Bounds on ground-state correlations in the periodic Anderson model on the honeycomb lattice at n = 9/8

Spin-½ electrons move on an infinite two-dimensional lattice with sites A and B in each cell. Each site i also has a second orbital, labelled i′. Each cell's bonds, with the far end's cell offset in brackets, are A–B, B–A(1,0), B–A(0,1). Each site has three bonds.

  H = −Σ_bonds t T_ij + Σ_sites [U₂ d_i′ + ε′ n_i′ − v T_ii′],

with T_ij = Σ_σ (c†_iσ c_jσ + h.c.), n_i = n_i↑ + n_i↓ and d_i = n_i↑ n_i↓. Here t = 1, U₂ = 4, ε′ = −2 and v = 2. There are n = 9/8 electrons per site, or 9/4 per cell, and e is the ground-state energy per site. What can be proved about ⟨d(A00′)⟩ and ⟨n(A00′)⟩ and about other local means, in any ground state averaged over the translations and point symmetries of H? Sites are named by position, so B10 is site B of cell (1,0).

Bounds and proved ranges are rounded outwards (lower ends down, upper ends up). Percentages and ratios come from the printed numbers.

Averaging also over spin rotations changes none of the means bounded here. The state's expectation values (moments) have the given density, and obey four more kinds of constraint. Minimizing and maximizing a mean over all symmetric moments that do so is a semidefinite program, whose dual certifies the range.

Positivity: ⟨O†O⟩ ≥ 0 for every O on one bond, and for all linear combinations of the following. Operators are taken from windows: those of radius 0 and 1, counted in bonds, around the sites A00 B00 hold 2 and 6 sites. The largest supplies c_i; on-site c†cc. That of radius 0 supplies S_i; {n_i, n_i², S_i S_i′, c†_i c_i′}; c_i c_i; c†_i c_j; c_i c_j; ñ_i c_j; S_i c_j; c†_i c_j c_j. Here a pair i, j is a bond; ñ_i = n_i − 1; S is the spin. Adjoints and all spin components are included, and an index may be primed. These involve 936 moments and give e ≥ −4.081.

Energy: a ground state lies below every trial state. Uncorrelated sites, filled at random so as to minimize just the on-site terms, have energy about −3.472. A Hartree–Fock state in a tripled cell (local spins up to 0.22 per orbital, a net spin of 0.06 per site, orbital occupations that differ by up to 0.17 on equivalent sites) gives e ≤ −3.911. Separate strips holding 5/6 of the bonds, in matrix-product states of bond dimension 120, give e ≤ −3.930. So the moments' energy is held below −3.930.

Stationarity: ⟨[H, O]⟩ = 0 for every number-conserving O. A search among O of low degree gave 36 independent equations with no new moments, raising the bound to −4.076. Of four simple examples, the three most violated without stationarity follow. We write P_ij = c†_i↑ c†_i↓ c_j↓ c_j↑ + h.c., X_ij = Σ_σ (c†_iσ c_jσ + h.c.) n_i,−σ, S_ij = ½ c†_i σ c_j + h.c. (σ being the Pauli matrices) and R_kij = c†_k↑ c†_k↓ (c_i↓ c_j↑ + c_j↓ c_i↑) + h.c.
O = Σ_σ c†_iσ c_jσ − h.c., with i = A00′, j = A00, gives after merging equivalent terms
  −4⟨n(A00)⟩ + 4⟨n(A00′)⟩ − 2⟨T(A00,A00′)⟩ + 4⟨X(A00′,A00)⟩ + 3⟨T(A00′,B00)⟩ = 0.
Without stationarity, the moments found at the lowest and highest ⟨d(A00′)⟩ make it −0.78 and 1.12.
O = Σ_σ n_i,−σ c†_iσ c_jσ − h.c., with i = A00′, j = A00, gives after merging equivalent terms
  8⟨d(A00′)⟩ − 2⟨n(A00) n(A00′)⟩ + 8⟨S(A00)·S(A00′)⟩ + 4⟨P(A00,A00′)⟩ + 2⟨X(A00′,A00)⟩ + 3⟨X(A00′,B00)⟩ = 0.
Without stationarity, the moments found at the lowest and highest ⟨d(A00′)⟩ make it −0.81 and 1.12.
O = Σ_σ n_i,−σ c†_iσ c_jσ − h.c., with i = B00, j = A00, gives after merging equivalent terms
  4⟨d(A00)⟩ − ⟨n(A00) n(B00)⟩ + 4⟨S(A00)·S(B00)⟩ + 2⟨P(A00,B00)⟩ + 2⟨X(A00,B00′)⟩ + 2⟨X(A00,A01)⟩ − ⟨n(B00) T(A00,B00′)⟩ + 4⟨S(B00)·S(A00,B00′)⟩ + 2⟨R(B00,A00,B00′)⟩ − ⟨n(B00) T(A00,A01)⟩ + 4⟨S(B00)·S(A00,A01)⟩ + 2⟨R(B00,A00,A01)⟩ = 0.
Without stationarity, the moments found at the lowest and highest ⟨d(A00′)⟩ make it −0.03 and −0.004.

Stability: the state is a ground state of H − μN for some chemical potential μ, so ⟨O†[H − μN, O]⟩ ≥ 0. This is imposed for linear combinations of one-site operators from the window of radius 0. Since μ is unknown, they have to conserve N. For Hermitian O it is the sum rule ⟨[O, [H, O]]⟩ ≥ 0:
  O = n(A00) gives 2⟨T(A00,A00′)⟩ + 3⟨T(A00,B00)⟩ ≥ 0;
  O = n(A00′) gives 2⟨T(A00,A00′)⟩ ≥ 0;
  O = d(A00) gives 2⟨X(A00,A00′)⟩ + 3⟨X(A00,B00)⟩ ≥ 0.

The table has the proved ranges as constraints are added, and then as some are weakened again.
constraints | ⟨d(A00′)⟩ | ⟨n(A00′)⟩ | seconds
single bonds and energy | 0.0000 to 0.1952 | 0.098 to 0.870 | 4
positivity and energy | 0.0000 to 0.0809 | 0.380 to 0.778 | 10
+ stationarity | 0.0078 to 0.0435 | 0.513 to 0.698 | 9
+ stability | 0.0079 to 0.0435 | 0.514 to 0.698 | 11
all four, with the mean-field ceiling −3.911 | 0.0073 to 0.0456 | 0.512 to 0.706 | 9
no energy ceiling | 0.0054 to 0.2813 | 0.455 to 0.768 | 9
no energy ceiling and no stability | 0.0000 to 0.3538 | 0.229 to 0.886 | 7
For ⟨d(A00′)⟩, stationarity narrows the range by 56%. With no ceiling it is 7.8 times as wide, and there stability cuts 22% of the range. For ⟨n(A00′)⟩, stationarity narrows the range by 54%. With no ceiling it is 1.7 times as wide, and there stability cuts 52% of the range.

With all constraints, the proved ranges are these, beside uncertified values.
mean | bonds apart | proved range | best trial state | mean field
⟨n(A00′)⟩ | 0 | 0.514 to 0.698 | 0.600 | 0.578
⟨n(A00)⟩ | 0 | 0.427 to 0.611 | 0.525 | 0.547
⟨d(A00′)⟩ | 0 | 0.0079 to 0.0435 | 0.0242 | 0.0410
⟨d(A00)⟩ | 0 | 0.032 to 0.104 | 0.066 | 0.071
⟨T(A00,A00′)⟩ | 0 | 0.937 to 1.094 | 1.055 | 1.045
⟨T(A00,B00)⟩ | 1 | 0.402 to 0.662 | 0.478 | 0.553
⟨T(A00′,B00′)⟩ | 1 | −0.161 to 0.522 | 0.296 | 0.232
⟨S(A00)·S(A00′)⟩ | 0 | −0.154 to −0.034 | −0.099 | −0.082
⟨S(A00′)·S(B00′)⟩ | 1 | −0.267 to 0.106 | −0.043 | −0.023
⟨S(A00)·S(B00)⟩ | 1 | −0.100 to 0.012 | −0.028 | −0.032
⟨n(A00) n(A00′)⟩ | 0 | 0.094 to 0.223 | 0.147 | 0.147
⟨n(A00) n(B00)⟩ | 1 | 0.132 to 0.393 | 0.239 | 0.259
⟨n(A00′) n(B00′)⟩ | 1 | 0.201 to 0.493 | 0.355 | 0.324
⟨P(A00,A00′)⟩ | 0 | 0.029 to 0.124 | 0.078 | 0.103
⟨P(A00′,B00′)⟩ | 1 | −0.038 to 0.057 | 0.004 | 0.006
⟨P(A00,B00)⟩ | 1 | −0.050 to 0.125 | 0.029 | 0.037

The sign of the spin correlation is antiferromagnetic for ⟨S(A00)·S(A00′)⟩, and left open for ⟨S(A00′)·S(B00′)⟩ and ⟨S(A00)·S(B00)⟩. The ranges exclude none of the mean-field values. The energy itself is known to 32% of the 0.458 gained over the uncorrelated sites: −4.076 ≤ e ≤ −3.930.